Raising a 2-RDM bound without knowing the answer: 12 electrons in 9 orbitals of the triplet O=C(Cl)[C]O with its C2–C4 bond stretched to 1.50 Å

The triplet C₂HClO₂ (SMILES O=C(Cl)[C]O, with its heavy atoms numbered from the left), with its C2–C4 bond stretched from 1.34 to 1.50 Å. It lies in the xy plane. Bond lengths in Å: O1–C2 1.18; C2–Cl 2.05; C4–O5 1.28. We keep 12 electrons in 9 localized ROHF/6-31G orbitals of the triplet, and freeze the other 34. Filled in the mean field: 1 = sp(O1), 2 = σ(C2–Cl), 3 = πz(O1–C2), 4 = p(Cl), 5 = pz(Cl). Half filled: 6 = sp(C4), 7 = πz*(C4–O5). Empty: 8 = σ*(O1–C2–Cl), 9 = πz*(O1–C2–C4).

H = Σ h_pq E_pq + ½ Σ (pq|rs)(E_pq E_rs − δ_qr E_ps), where E_pq = a_p†a_q + b_p†b_q, and a and b annihilate up and down electrons. Our bounds are for this finite model, defined by these rounded integrals, with h_pq = h_qp, (pq|rs) = (qp|rs) = (rs|pq) and all others zero. Repulsion integrals under 10 were replaced by their mean field. All energies are in millihartree.
h11 = −4497, h22 = −4301, h33 = −4226, h44 = −3818, h55 = −3809, h66 = −2999, h77 = −3073, h88 = −3864, h99 = −3628, h12 = 14, h14 = −1, h18 = −34, h24 = 21, h26 = −103, h28 = 82, h35 = 30, h37 = 159, h39 = −100, h46 = 11, h57 = −24, h59 = 46, h68 = −173, h79 = 416
(11|11) = 887, (11|22) = 232, (11|33) = 590, (11|44) = 177, (11|55) = 177, (11|66) = 184, (11|77) = 239, (11|88) = 367, (11|99) = 433, (22|22) = 513, (22|33) = 291, (22|44) = 414, (22|55) = 414, (22|66) = 245, (22|77) = 249, (22|88) = 428, (22|99) = 329, (33|33) = 583, (33|44) = 203, (33|55) = 206, (33|66) = 231, (33|77) = 279, (33|88) = 418, (33|99) = 485, (44|44) = 516, (44|55) = 457, (44|66) = 189, (44|77) = 191, (44|88) = 308, (44|99) = 220, (55|55) = 511, (55|66) = 186, (55|77) = 189, (55|88) = 309, (55|99) = 224, (66|66) = 588, (66|77) = 447, (66|88) = 273, (66|99) = 317, (77|77) = 456, (77|88) = 286, (77|99) = 348, (88|88) = 505, (88|99) = 441, (99|99) = 499
(13|13) = 69, (17|17) = 12, (18|18) = 25, (19|19) = 41, (24|24) = 26, (25|25) = 28, (26|26) = 22, (28|28) = 103, (29|29) = 12, (37|37) = 40, (38|38) = 11, (39|39) = 133, (45|45) = 28, (48|48) = 10, (67|67) = 36, (68|68) = 21, (69|69) = 13, (79|79) = 83, (89|89) = 19
(11|18) = −14, (11|24) = −11, (11|28) = −67, (11|35) = −25, (11|37) = −117, (11|39) = 176, (11|57) = 17, (11|59) = −34, (11|79) = −120, (22|18) = 14, (22|26) = 35, (22|28) = 10, (22|37) = 18, (22|39) = −57, (22|68) = 39, (22|79) = −31, (33|26) = −10, (33|28) = −91, (33|35) = −11, (33|37) = −68, (33|39) = 70, (33|57) = 17, (33|59) = −35, (33|79) = −109, (44|18) = 10, (44|26) = 49, (44|28) = 81, (44|39) = −23, (44|57) = −22, (44|59) = 26, (44|68) = 40, (44|79) = −14, (55|26) = 49, (55|28) = 79, (55|39) = −25, (55|57) = −26, (55|59) = 31, (55|68) = 40, (55|79) = −17, (66|26) = −61, (66|28) = −24, (66|37) = 43, (66|39) = −30, (66|46) = −11, (66|57) = 11, (66|68) = −68, (66|79) = 97, (77|26) = −42, (77|28) = −37, (77|37) = 34, (77|39) = −18, (77|57) = 15, (77|59) = −10, (77|68) = −40, (77|79) = 78, (88|28) = −87, (88|39) = −52, (88|59) = −16, (88|68) = 18, (88|79) = −64, (99|26) = −22, (99|28) = −101, (99|39) = −28, (99|57) = 16, (99|59) = −30, (99|79) = −59
(13|17) = −28, (13|19) = 50, (17|19) = −22, (24|48) = 14, (25|58) = 14, (26|28) = 27, (26|68) = 17, (26|79) = −14, (28|39) = 27, (28|57) = −13, (28|59) = 21, (28|68) = 10, (28|79) = 26, (29|89) = −12, (35|39) = −17, (37|39) = −64, (37|79) = 30, (39|79) = −13, (59|79) = 10, (67|69) = 18, (68|79) = −22

We want a good lower bound on the energy E of the lowest triplet, and will compare with a trial state only at the end. The variational 2-RDM (two-electron reduced density matrix) lower bound, or bootstrap, is a semidefinite program. Its unknowns are the one- and two-body moments (expectation values), and it minimizes ⟨H⟩ under conditions that the true state meets. The moments that it finds, the minimizer, need not be those of any state. They can be taken real, and averaged over spin rotations and the changes of orbitals' signs that leave H unchanged. For an open shell, averaging over rotations makes the program smaller but the bound weaker. We start with the sum rules ⟨N⟩ = 12, ⟨E_pq N⟩ = 12⟨E_pq⟩ and ⟨S²⟩ = 2, and with ⟨O†O⟩ ≥ 0 for every O that removes two electrons (the P condition), adds two (Q) or moves one (G). At each step we try further conditions, going on to larger ones, up to a limit, if none gains much. We shortlist them by their results, and from that list keep the cheapest that gains at least half as much as the best.

For orbital 1, say, α1 = a1†a1, β1 = b1†b1, α1′ = 1 − α1, n1 = E11, m1 = 2 − n1, q1 = n1 − 1, S1 is its spin, and z1 and s1 project on zero and single occupation. Numbers are computed in floating point unless they are called proved. Proved bounds are rounded outwards. Unproved energies and gains can be off by 1 in their last digit, as we round them so that they add up. Working uses the printed numbers, an expectation value given without working uses the unrounded moments, and a 0 may be a small number rounded.

Step 1. P, Q and G give −27379.889. We show a few of the moments, rounded, in units of 10⁻⁴.
moment | meaning | minimizer
m3 | holes in πz(O1–C2) | 794
n9 | electrons in πz*(O1–C2–C4) | 693
n8 | electrons in σ*(O1–C2–Cl) | 376
m3n9 | holes in πz(O1–C2) times electrons in πz*(O1–C2–C4) | 1296
m2n8 | holes in σ(C2–Cl) times electrons in σ*(O1–C2–Cl) | 597
m3n8 | holes in πz(O1–C2) times electrons in σ*(O1–C2–Cl) | 419
S6·S7 | spin correlation of sp(C4) and πz*(C4–O5) | 2436
S3·S6 | spin correlation of πz(O1–C2) and sp(C4) | 157
S7·S9 | spin correlation of πz*(C4–O5) and πz*(O1–C2–C4) | −156
E93² | a pair from πz(O1–C2) to πz*(O1–C2–C4) | −3016
E82² | a pair from σ(C2–Cl) to σ*(O1–C2–Cl) | −1921
E86E97 | electrons from sp(C4) to σ*(O1–C2–Cl) and from πz*(C4–O5) to πz*(O1–C2–C4) | 1124

Erdahl's T1 condition is ⟨O†O + OO†⟩ ≥ 0 for any sum O of products of three annihilators. The three-body terms cancel. T2 is like T1, but for products of a creator followed by two annihilators. The negative eigenvalues of the whole T1 matrix, over spin orbitals, add up to −3592 in those units, with most weight on products of the orbitals 369 (10%), 379 (9%), 238 (8%) and 779 (6%). Those of T2 add up to −15498, led by 9†79 (4%), 9†39 (4%), 9†28 (3%) and 9†38 (3%).

To find the numbered tests, we scan thousands of simple inequalities at the minimizer, and pick a few that it breaks, favouring short ones with a large estimated gain.

(1) X = α7 + α9 − β9 takes integer values, so X(X − 1) ≥ 0.
⟨½X(X − 1)⟩ = ⟨β9 + α7α9 − α7β9 − α9β9⟩ = 347 + 75 − 179 − 316 = −73, which is impossible.

(2) The spin of sp(C4) can couple to πz(O1–C2) only while that holds one electron, and S3·S6 is −¾ in a singlet and ¼ in a triplet. So S3·S6 ≤ ¼ s3.
⟨¼ s3 − S3·S6⟩ = ¼(127) − 157 ≈ −125, which is impossible.

T2′ extends T2 by letting each of its two squares add its own single annihilators, on any of the same orbitals, to O. Three sets in braces give the orbitals for each of O's three factors. Doublet or quartet limits O to that spin. We can ask that a few orbitals have a positive reduced density matrix, with only the electron numbers and spins that the other orbitals can complete. Its higher moments are new unknowns, shared with any other condition on those orbitals. Three-positivity is ⟨O†O⟩ ≥ 0 for every O with terms of degree one and three, with the three-body moments as new unknowns. The Brillouin conditions are ⟨[H, E_pq]⟩ = 0, which holds in any eigenstate.
A condition's cost is its number of Lagrange multipliers: one for an equation or inequality, and r(r + 1)/2 for each spin block with r rows, which makes 10044 for P, Q and G. Its least eigenvalue is that of its matrix at the current minimizer, in the moments' units, with a row for each distinct product of operators. Its gain is the rise in the bound when we add it and solve again. A density matrix has a row for each allowed state. Higher moments are chosen to make the least eigenvalue as large as possible, even where kept conditions share them.
To search for good orbitals for a type of condition, we estimate the gains of many choices, solve with up to three of the most promising, and list the best. Other candidates may just take the orbitals of a numbered test. In all we solve with 12 conditions, and list 9.
condition | cost | least eigenvalue | gain
(2) alone | 1 | – | 0.494
density matrix of {3,6} | 15 | −63 | 0.494
Brillouin conditions | 36 | – | 0.000
(1) for every choice of orbitals | 72 | – | 0.553
doublet T1 on {3}{3,7,9}{2,6,7,8,9} | 231 | −161 | 2.247
quartet T2 on {6,7,8,9}†{2,8,9}{7,8,9} | 300 | −80 | 1.126
T2′ on {3,6,7,9}†{3,9}{3,7,9} | 898 | −175 | 2.817
T2 on {3,7,9}†{3,6,9}{3,7,9} | 1074 | −169 | 2.699
three-positivity on {3,7,9} | 1094 | −145 | 3.101
Nothing comes from the Brillouin conditions, since P, Q and G are the same in any orbitals, so that no rotation of the minimizer can lower its energy. We keep doublet T1 on {3}{3,7,9}{2,6,7,8,9}, and the bound rises to −27377.642.

Step 2. From here on we mostly pick moments that have changed a lot, or that a test below depends on.
moment | meaning | last minimizer | minimizer
m2 | holes in σ(C2–Cl) | 366 | 356
S3·S6 | spin correlation of πz(O1–C2) and sp(C4) | 157 | 39
S6·S9 | spin correlation of sp(C4) and πz*(O1–C2–C4) | 81 | 5
S8·S9 | spin correlation of σ*(O1–C2–Cl) and πz*(O1–C2–C4) | 5 | 35
E91² | a pair from sp(O1) to πz*(O1–C2–C4) | −402 | −538

The negative eigenvalues of T1 add up to −2345, led by 238 (9%), 278 (7%), 779 (7%) and 379 (7%). Those of T2 add up to −11214, led by 9†28 (4%), 9†39 (3%), 7†39 (3%) and 9†79 (3%).

(3) X = α2′ + α9 − α8 takes integer values, so X(X − 1) ≥ 0.
⟨½X(X − 1)⟩ = ⟨α8 − α2′α8 + α2′α9 − α8α9⟩ = 194 − 162 + 49 − 109 = −28, which is impossible.

(4) This tests the spins and occupations of σ(C2–Cl), σ*(O1–C2–Cl) and πz*(O1–C2–C4) with the T2 operators u = a9†a2a8, v = b9†a2b8 and w = b2†a2b9, writing (u,v) for ⟨u†v + vu†⟩.
(u,u) = ⟨α2α8α9′ + α2′α8′α9⟩ = ⟨α8 − α2′α8 + α2′α9 − α8α9⟩ = 194 − 162 + 49 − 109 = −28, which is already impossible
(v,v) = ⟨α2β8β9′ + α2′β8′β9⟩ = ⟨β8 − α2′β8 + α2′β9 − β8β9⟩ = 194 − 129 + 52 − 109 = 8
(w,w) = ⟨α2β2′β9 + α2′β2β9′⟩ = ⟨α2′ − α2′β2′ − α2′β9 + β2′β9⟩ = 178 − 125 − 52 + 49 = 50
(u,v) = ⟨a8†b9†b8a9⟩ = −23
(u,w) = ⟨a9†b9†b2a8⟩ = 12
(v,w) = 0
For O = 5u + 2v − w, (O,O) = 25(−28) + 4(8) + 50 + 20(−23) − 10(12) − 4(0) = −1198, which is impossible.

(5) The spin of πz*(C4–O5) can couple to σ(C2–Cl) only while that holds one electron. So S2·S7 ≤ ¼ s2.
⟨¼ s2 − S2·S7⟩ = ¼(106) − 56 = −29.5, which is impossible.

Braces limit O to some orbitals.
We solve with 15 conditions, and list 11.
condition | cost | least eigenvalue | gain
(5) alone | 1 | – | 0.088
(4) with any coefficients | 6 | −41 | 0.286
density matrix of {2,7} | 15 | −15 | 0.088
Brillouin conditions | 36 | – | 0.015
density matrix of {2,8,9} | 104 | −3.9 | 0.499
(3) for every choice of orbitals | 252 | – | 0.160
T2′ on {3,7,9}†{3,7}{7,9} | 423 | −104 | 1.057
T2 on {3,7,9}†{2,6,8}{2,6,8} | 423 | −105 | 2.111
T1 on {3,6,7,8,9} | 875 | −88 | 1.907
three-positivity on {3,7,9} | 1094 | −109 | 1.591
quartet T2 on {3,6,7,8,9}†{2,7,8,9}{3,7,8,9} | 1275 | −66 | 1.443
We keep T2 on {3,7,9}†{2,6,8}{2,6,8}, and the bound rises to −27375.531.

Step 3.
moment | meaning | last minimizer | minimizer
m1 | holes in sp(O1) | 28 | 26
S1·S7 | spin correlation of sp(O1) and πz*(C4–O5) | 4 | 5
S2·S7 | spin correlation of σ(C2–Cl) and πz*(C4–O5) | 56 | 10
S6·S8 | spin correlation of sp(C4) and σ*(O1–C2–Cl) | −83 | −19
E73E93 | electrons from πz(O1–C2) to πz*(C4–O5) and from πz(O1–C2) to πz*(O1–C2–C4) | 783 | 811

The negative eigenvalues of T1 add up to −1511, led by 379 (10%), 268 (6%), 679 (6%) and 339 (5%). Those of T2 add up to −7857, led by 7†39 (4%), 9†39 (4%), 9†79 (4%) and 3†37 (3%).

(6) While sp(O1) holds one electron, the other orbitals have spin ½ or 3/2, to make 1 in all. Then S1·S = ½(S² + S1² − (S − S1)²) is 1 or −½. So S1·S ≤ s1.
⟨S1·S⟩ = ⟨¾ s1 + S1·S2 + S1·S3 + S1·S4 + S1·S5 + S1·S6 + S1·S7 + S1·S8 + S1·S9⟩ = ¾(1) + 0 + 0 + 0 + 2 + 5 + 5 + 0 + 0 = 12.75
⟨s1 − S1·S⟩ = 1 − 12.75 = −11.75, which is impossible.

We solve with 10 conditions, and list 8.
condition | cost | least eigenvalue | gain
(6) alone | 1 | – | 0.047
(6) for every choice of orbitals | 9 | – | 0.053
Brillouin conditions | 36 | – | 0.007
quartet T2 on {3,7,9}†{3,7,8,9}{5,7,8,9} | 465 | −65 | 0.953
doublet T1 on {2,3,9}{6,7,9}{3,6,7,9} | 561 | −47 | 0.653
T1 on {3,5,6,7,9} | 875 | −53 | 0.896
T1 on {3,6,7,8,9} | 875 | −57 | 0.912
T2′ on {3,5,7,9}†{3,9}{3,5,7,9} | 1806 | −117 | 1.590
We keep quartet T2 on {3,7,9}†{3,7,8,9}{5,7,8,9}, and the bound rises to −27374.578.

Step 4.
moment | meaning | last minimizer | minimizer
m1 | holes in sp(O1) | 26 | 23
m2 | holes in σ(C2–Cl) | 324 | 318
S3·S7 | spin correlation of πz(O1–C2) and πz*(C4–O5) | −23 | 6
S6·S8 | spin correlation of sp(C4) and σ*(O1–C2–Cl) | −19 | −46
E86E97 | electrons from sp(C4) to σ*(O1–C2–Cl) and from πz*(C4–O5) to πz*(O1–C2–C4) | 775 | 833

The negative eigenvalues of T2 add up to −6007, led by 6†28 (4%), 7†39 (4%), 2†26 (3%) and 2†28 (3%).

(7) W = S1·S3 − 3 S1·S7 vanishes unless sp(O1) has an unpaired electron. If only orbital 3 has one too, W ≥ −¾, and if only 7 has, W ≥ −¾. If both have, W is −½ in the quartet and ½ ± ½√13 in the doublets. So, rounding down, W ≥ −(11/8) s1.
⟨(11/8) s1 + S1·S3 − 3 S1·S7⟩ = (11/8)(0) + 0 − 3(4) = −12, which is impossible.

(8) This tests the amplitude for moving an electron from σ(C2–Cl) to σ*(O1–C2–Cl) with the T2 operators u = b2†a2a8, v = b6†a2a8, w = b2†a6a8 and x = b6†a2a6.
(u,u) = ⟨α2β2′α8 + α2′β2α8′⟩ = ⟨α2′ − α2′β2′ − α2′α8 + β2′α8⟩ = 18
(v,v) = ⟨α2β6′α8 + α2′β6α8′⟩ = ⟨α8 + α2′β6 − α2′α8 − β6α8⟩ = 13
(w,w) = ⟨β2′α6α8 + β2α6′α8′⟩ = ⟨1 − β2′ − α6 − α8 + β2′α6 + β2′α8 + α6α8⟩ = 4928
(x,x) = ⟨α2α6β6′ + α2′α6′β6⟩ = ⟨α6 − α2′α6 + α2′β6 − α6β6⟩ = 4950
(u,v) = ⟨b6†b2α2′ − b6†b2α8⟩ = 2
(u,w) = ⟨−a6†a2 + a6†a2β2′ + a6†a2α8⟩ = 243
(u,x) = ⟨−a8†b6†b2a6⟩ = 353
(v,w) = ⟨−a6†b6†b2a2⟩ = −4
(v,x) = ⟨a8†a6 − a8†a6α2′ − a8†a6β6⟩ = 127
(w,x) = ⟨a8†b6†b2a2⟩ = −170
For O = 17u + 4v − w − x, (O,O) = 289(18) + 16(13) + 4928 + 4950 + 136(2) − 34(243) − 34(353) − 8(−4) − 8(127) + 2(−170) = −6028, which is impossible.

We solve with 10 conditions, and list 7.
condition | cost | least eigenvalue | gain
(8) alone | 1 | – | 0.249
(7) alone | 1 | – | 0.010
Brillouin conditions | 36 | – | 0.006
density matrix of {2,6,8} | 104 | −4.4 | 1.276
quartet T2 on {1,2,6,8} | 300 | −26 | 0.568
three-positivity on {2,6,8} | 1094 | −43 | 1.248
T2 on {2,3,6,8,9}†{2,8}{2,6,7,8} | 2155 | −67 | 1.090
We keep the density matrix of {2,6,8}, and the bound rises to −27373.302.

Step 5.
moment | meaning | last minimizer | minimizer
q6 | excess electrons in sp(C4) | 46 | 76
S2·S9 | spin correlation of σ(C2–Cl) and πz*(O1–C2–C4) | −5 | 3
E97 | an electron from πz*(C4–O5) to πz*(O1–C2–C4) | −236 | −232
E97q6 | an electron from πz*(C4–O5) to πz*(O1–C2–C4), times excess electrons in sp(C4) | −72 | −83
E86E97 | electrons from sp(C4) to σ*(O1–C2–Cl) and from πz*(C4–O5) to πz*(O1–C2–C4) | 833 | 876

The negative eigenvalues of T1 add up to −1212, led by 268 (8%), 379 (6%), 679 (5%) and 389 (5%). Those of T2 add up to −5539, led by 7†39 (4%), 9†79 (3%), 3†37 (3%) and 6†28 (2%).

(9) X = β1′ + β6 − α1′ takes integer values, so X(X − 1) ≥ 0.
⟨½X(X − 1)⟩ = ⟨α1′ − α1′β1′ − α1′β6 + β1′β6⟩ = 11.4 − 11.2 − 7.6 + 5 = −2.4, which is impossible.

(10) This tests the amplitude for moving an electron from πz*(C4–O5) to πz*(O1–C2–C4) with the T1 operators u = a6b6a7 and v = a6b6a9.
(u,u) = ⟨α6β6α7 + α6′β6′α7′⟩ = ⟨1 − α6 − β6 − α7 + α6β6 + α6α7 + β6α7⟩ = 10000 − 5038 − 5038 − 5026 + 90 + 3339 + 1710 = 37
(v,v) = ⟨α6β6α9 + α6′β6′α9′⟩ = ⟨1 − α6 − β6 − α9 + α6β6 + α6α9 + β6α9⟩ = 10000 − 5038 − 5038 − 320 + 90 + 163 + 160 = 17
(u,v) = ⟨−a9†a7 + a9†a7α6 + a9†a7β6⟩ = −(−116) + (−73) + (−85) = −42
For O = u + v, (O,O) = 37 + 17 + 2(−42) = −30, which is impossible.

We solve with 11 conditions, and list 8.
condition | cost | least eigenvalue | gain
T1 on {6}{6}{7,9} | 3 | −15 | 0.038
density matrix of {1,6} | 15 | −1.9 | 0.009
Brillouin conditions | 36 | – | 0.005
density matrix of {6,7,9} | 104 | −1.9 | 0.089
three-positivity on {2,6,8} | 1094 | 0.02 | 0.000
doublet T1 on {6,8}{3,6,7,8,9}{2,3,5,7,8,9} | 2080 | −49 | 0.874
T2′ on {3,6,7,8}†{3,6,9}{3,6,7,9} | 2785 | −70 | 0.921
quartet T2 on {1,2,6,8,9}†{1,3,6,8,9}{2,3,6,8,9} | 2850 | −5.1 | 0.063
The last addition has cut the gain of three-positivity on {2,6,8} from 1.248 to 0.000. We keep doublet T1 on {6,8}{3,6,7,8,9}{2,3,5,7,8,9}, and the bound rises to −27372.428.

Step 6.
moment | meaning | last minimizer | minimizer
m3 | holes in πz(O1–C2) | 713 | 692
m3n8 | holes in πz(O1–C2) times electrons in σ*(O1–C2–Cl) | 282 | 200
m3q7 | holes in πz(O1–C2) times excess electrons in πz*(C4–O5) | 73 | 128
n8n9 | electrons in σ*(O1–C2–Cl) times electrons in πz*(O1–C2–C4) | 283 | 190
E86 | an electron from sp(C4) to σ*(O1–C2–Cl) | 336 | 338

The negative eigenvalues of T1 add up to −499, led by 379 (10%), 399 (7%), 389 (6%) and 369 (5%). Those of T2 add up to −3032, led by 7†39 (5%), 9†79 (4%), 3†37 (3%) and 6†28 (3%).

(11) This tests the amplitude for moving an electron from πz(O1–C2) to πz*(O1–C2–C4) with the T1 operators u = a3b7a9, v = b3a7a9, w = a3b3a7 and x = a7a9b9.
(u,u) = ⟨α3β7α9 + α3′β7′α9′⟩ = ⟨α3′ − α3′β7 − α3′α9 + β7α9⟩ = 59
(v,v) = ⟨β3α7α9 + β3′α7′α9′⟩ = ⟨β3′ − β3′α7 − β3′α9 + α7α9⟩ = 12
(w,w) = ⟨α3β3α7 + α3′β3′α7′⟩ = ⟨α7 + α3′β3′ − α3′α7 − β3′α7⟩ = 4894
(x,x) = ⟨α7α9β9 + α7′α9′β9′⟩ = ⟨1 − α7 − α9 − β9 + α7α9 + α7β9 + α9β9⟩ = 4867
(u,v) = ⟨−a3†b7†b3a7⟩ = −2
(u,w) = ⟨a9†b7†b3a7⟩ = −446
(u,x) = ⟨−a7†b9†b7a3⟩ = 446
(v,w) = ⟨−a9†a3β3′ + a9†a3α7⟩ = 88
(v,x) = ⟨−b9†b3 + b9†b3α7 + b9†b3α9⟩ = −89
(w,x) = ⟨a9†b9†b3a3⟩ = −1366
For O = 13u − 7v + w − x, (O,O) = 169(59) + 49(12) + 4894 + 4867 − 182(−2) + 26(−446) − 26(446) − 14(88) + 14(−89) − 2(−1366) = −2254, which is impossible.

We solve with 7 conditions, and list 5.
condition | cost | least eigenvalue | gain
(11) alone | 1 | – | 0.061
T1 on {2,3,5,6,7,9} | 2695 | −29 | 0.461
T2′ on {3,6,7,8}†{3,6,9}{3,6,7,9} | 2785 | −41 | 0.464
doublet T1 on {3,7,9}{5,6,7,8,9}{2,3,6,7,8,9} | 3655 | −31 | 1.035
quartet T2 on {1,2,3,6,8,9} | 4095 | −6.1 | 0.077
We keep doublet T1 on {3,7,9}{5,6,7,8,9}{2,3,6,7,8,9}, and the bound rises to −27371.393.

Step 7.
moment | meaning | last minimizer | minimizer
z1 | sp(O1) empty | 12 | 14
m2m3 | holes in σ(C2–Cl) times holes in πz(O1–C2) | 178 | 110
m3n8 | holes in πz(O1–C2) times electrons in σ*(O1–C2–Cl) | 200 | 116
S1·S6 | spin correlation of sp(O1) and sp(C4) | 2 | 5
E97 | an electron from πz*(C4–O5) to πz*(O1–C2–C4) | −188 | −177

The negative eigenvalues of T1 add up to −201, led by 189 (19%), 188 (9%), 288 (7%) and 268 (6%). Those of T2 add up to −1784, led by 7†39 (5%), 9†79 (4%), 2†18 (4%) and 6†28 (3%).

(12) This tests the amplitude for moving an electron from sp(O1) to sp(C4) with the T2′ operators u = b1†a1b6 and v = α2′a1.
(u,u) = ⟨α1β1′β6 + α1′β1β6′⟩ = ⟨α1′ − α1′β1′ − α1′β6 + β1′β6⟩ = 14 − 14 − 10 + 7 = −3, which is already impossible
(v,v) = ⟨α1α2′ + α1′α2′⟩ = ⟨α2′⟩ = 154
(u,v) = ⟨−b6†b1α2′⟩ = 9
For O = 18u − v, (O,O) = 324(−3) + 154 − 36(9) = −1142, which is impossible.

We solve with 10 conditions, and list 7.
condition | cost | least eigenvalue | gain
Brillouin conditions | 36 | – | 0.000
(12) for every choice of orbitals | 504 | – | 0.060
T2′ on {1,2,6} | 606 | −8.4 | 0.030
T1 on {1,2,6,8,9} | 875 | −9.5 | 0.072
quartet T2 on {1,5}†{1,3,5,6,7,8,9}{2,3,5,6,7,8,9} | 1596 | −2.4 | 0.012
T2′ on {3,6,7,8}†{3,6,9}{3,6,7,9} | 2785 | −23 | 0.273
T2′ on {3,6,7,8,9}†{3,7,9}{3,6,7,9} | 4120 | −33 | 0.614
We keep T2′ on {3,6,7,8,9}†{3,7,9}{3,6,7,9}, and the bound rises to −27370.779.

We stop here, as the conditions' gains have become small next to their total so far.

How much is still missing? The bound has risen by 9.110, while the sum of T2's negative eigenvalues, in units of 10⁻³, has gone from −1550 to −146. But that sum can't see what T2 itself misses, so a small one doesn't mean a small gap. To know, we need an upper bound.
A configuration lists the number of electrons in each orbital. The upper bound comes from a trial state, here the lowest triplet eigenvector, at −27366.710. Its main configurations, with their weights rounded down, are 222221100 94.2%, 220221102 1.8%, 221221101 0.94%, 202221120 0.69%, 220221201 0.64%, 221221200 0.44%. So the gap was 13.179 and is now 4.069, with 69% of it closed.

These seven additions cost 11078. Leaving out each addition in turn would lose 0.000, 0.146, 0.016, 0.879, 0.010, 0.741 and 0.614. So doublet T1 on {3}{3,7,9}{2,6,7,8,9} could now be dropped. For comparison, P, Q and G would leave 4.797 with all of T1 at a cost of 32490, or 0.697 with all of T2′ at a cost of 332028.

For the member of the multiplet with Sz = S, which S₊ annihilates, instead of the average over rotations, P, Q and G alone would cost 29151 and leave an energy gap of 2.578.

For the conditions that we kept, the Lagrange multipliers write H as a constant plus terms with nonnegative expectation values (a sum-of-squares certificate, too long to print). Rounding them and the trial state, checking in exact arithmetic and rounding the result outwards proves −27370.779 ≤ E ≤ −27366.710.
Evaluating the certificate in the trial state shows where the remaining gap is, rounded so as to add up: 0.072 in P, 0.549 in Q, 1.118 in G, 0.223 in T2 on {3,7,9}†{2,6,8}{2,6,8}, 0.032 in quartet T2 on {3,7,9}†{3,7,8,9}{5,7,8,9}, 0.246 in the density matrix of {2,6,8}, 0.256 in doublet T1 on {6,8}{3,6,7,8,9}{2,3,5,7,8,9}, 0.924 in doublet T1 on {3,7,9}{5,6,7,8,9}{2,3,6,7,8,9} and 0.649 in T2′ on {3,6,7,8,9}†{3,7,9}{3,6,7,9}. The other condition has under 0.001.